Six quantum particles joined as a network of 8 bonds: bounds from springs

Six distinguishable particles of mass 1, except that number 3 has mass 4, move in the one-dimensional continuum at zero total momentum. They are bonded along 12, 15, 23, 24, 25, 34, 45, 56, and H = Σpᵢ²/2mᵢ + Σ_bonds v(r), with ħ = 1. Bound the ground-state energy E for v = √r and v = r.

Bounds are rounded outwards (lower ones down, upper ones up), and the constants in their formulas in the safe direction. Percentages come from the printed numbers.

If the kinetic energy is at least Σap², with each p conjugate to its bond, then E is at least the sum of the lowest levels e(a) of ap² + v. The naive split divides each particle's 1/2m equally among its bonds. Any springs kr²/2 on the bonds give a split that wastes nothing: if their ground state has ⟨r²⟩ = (1/2)D on a bond, then a = kD²/2 and p = Σₗ⟨rₗ·r⟩pₗ/⟨r²⟩ (optimized Hall–Post). In the tables D, a and e are rounded down in turn, and sums count each bond of a row. For k = 1 the normal modes' z = ω² solve 4z⁵ − 58z⁴ + 302z³ − 679z² + 632z − 189 = 0, and are 0.564, 1.26, 2.65, 4.85, 5.17, so Σω = ΣD ≈ 7.98.
bonds | naive a | D | a
12 | 1/4 + 1/8 = 3/8 | 1.07022 | 0.57268
15 | 1/4 + 1/8 = 3/8 | 1.07587 | 0.57874
23 | 1/8 + 1/16 = 3/16 | 0.79435 | 0.31549
24 | 1/8 + 1/6 = 7/24 | 0.96437 | 0.46500
25 | 1/8 + 1/8 = 1/4 | 0.93297 | 0.43521
34 | 1/16 + 1/6 = 11/48 | 0.82754 | 0.34241
45 | 1/6 + 1/8 = 7/24 | 1.01043 | 0.51048
56 | 1/8 + 1/2 = 5/8 | 1.30274 | 0.84856

For v = √r, scaling gives e(a) ≥ 1.05961 a^(1/5). The best springs obey k ∝ 1/D^(3/4), solved by iteration (0.05 s) and rounded.
bond | naive e | e at k = 1 | tuned k | D | a | e
12 | 0.8708 | 0.94782 | 0.74 | 1.22632 | 0.55642 | 0.94238
15 | 0.8708 | 0.94982 | 0.73 | 1.24794 | 0.56843 | 0.94641
23 | 0.7581 | 0.84128 | 1 | 0.81955 | 0.33583 | 0.85186
24 | 0.8281 | 0.90915 | 0.84 | 1.03955 | 0.45387 | 0.90475
25 | 0.8030 | 0.89719 | 0.84 | 1.03688 | 0.45155 | 0.90383
34 | 0.7891 | 0.85517 | 0.97 | 0.85797 | 0.35701 | 0.86234
45 | 0.8281 | 0.92627 | 0.79 | 1.12387 | 0.49891 | 0.92204
56 | 0.9645 | 1.02537 | 0.58 | 1.68938 | 0.82766 | 1.02027
Summing over bonds gives E ≥ 6.7125 (naive), 7.35207 (k = 1) and 7.35388 (tuned k). Parabolas α + 0.96 kr²/2 that touch v lie above it, so envelope theory gives Σα + (1/2)Σω ≤ 5.2058 + 3.5411 × √0.96, and E ≤ 8.6754. A Gaussian with variances sD has ⟨H⟩ ≤ 0.88528/s + 6.7515 s^(1/4), so E ≤ 7.4176 at s = 0.597. Write it as exp(−ρ²/4s). Any function of this hyperradius ρ sees at most −0.70823∇² + 4.6925 √ρ in 5 dimensions, the operator that reproduces those terms, so E ≤ 7.3958. A sum of 50 Gaussians reaches 7.3773 (13 s).
Thus 7.35388 ≤ E ≤ 7.3773. Relative to the best upper bound, the three splits fall short by 9.0%, 0.34% and 0.32%, and the envelope misses by 18%. Tuning the springs closes 7% of the gap left at k = 1.

For v = r, scaling gives e(a) ≥ 1.01879 a^(1/3). The best springs obey k ∝ 1/√D, solved by iteration (0.05 s) and rounded.
bond | naive e | e at k = 1 | tuned k | D | a | e
12 | 0.7346 | 0.84603 | 0.84 | 1.15894 | 0.56411 | 0.84179
15 | 0.7346 | 0.84900 | 0.83 | 1.17426 | 0.57223 | 0.84581
23 | 0.5831 | 0.69355 | 1 | 0.80951 | 0.32765 | 0.70235
24 | 0.6756 | 0.78928 | 0.9 | 1.00926 | 0.45837 | 0.78551
25 | 0.6417 | 0.77205 | 0.9 | 0.99368 | 0.44432 | 0.77740
34 | 0.6234 | 0.71274 | 0.98 | 0.84611 | 0.35079 | 0.71851
45 | 0.6756 | 0.81422 | 0.87 | 1.07652 | 0.50411 | 0.81082
56 | 0.8710 | 0.96452 | 0.73 | 1.51420 | 0.83687 | 0.96007
Summing over bonds gives E ≥ 5.5396 (naive), 6.44139 (k = 1) and 6.44226 (tuned k). Parabolas α + 1.82 kr²/2 that touch v lie above it, so envelope theory gives Σα + (1/2)Σω ≤ 2.5158 + 3.7158 × √1.82, and E ≤ 7.5287. A Gaussian with variances sD has ⟨H⟩ ≤ 0.92894/s + 6.5820 √s, so E ≤ 6.4765 at s = 0.43. Functions of its hyperradius see at most −0.74316∇² + 3.0935 ρ in 5 dimensions, so E ≤ 6.4640. A sum of 50 Gaussians reaches 6.4545 (13 s).
Thus 6.44226 ≤ E ≤ 6.4545. Relative to the best upper bound, the three splits fall short by 14%, 0.20% and 0.19%, and the envelope misses by 17%. Tuning the springs closes 7% of the gap left at k = 1.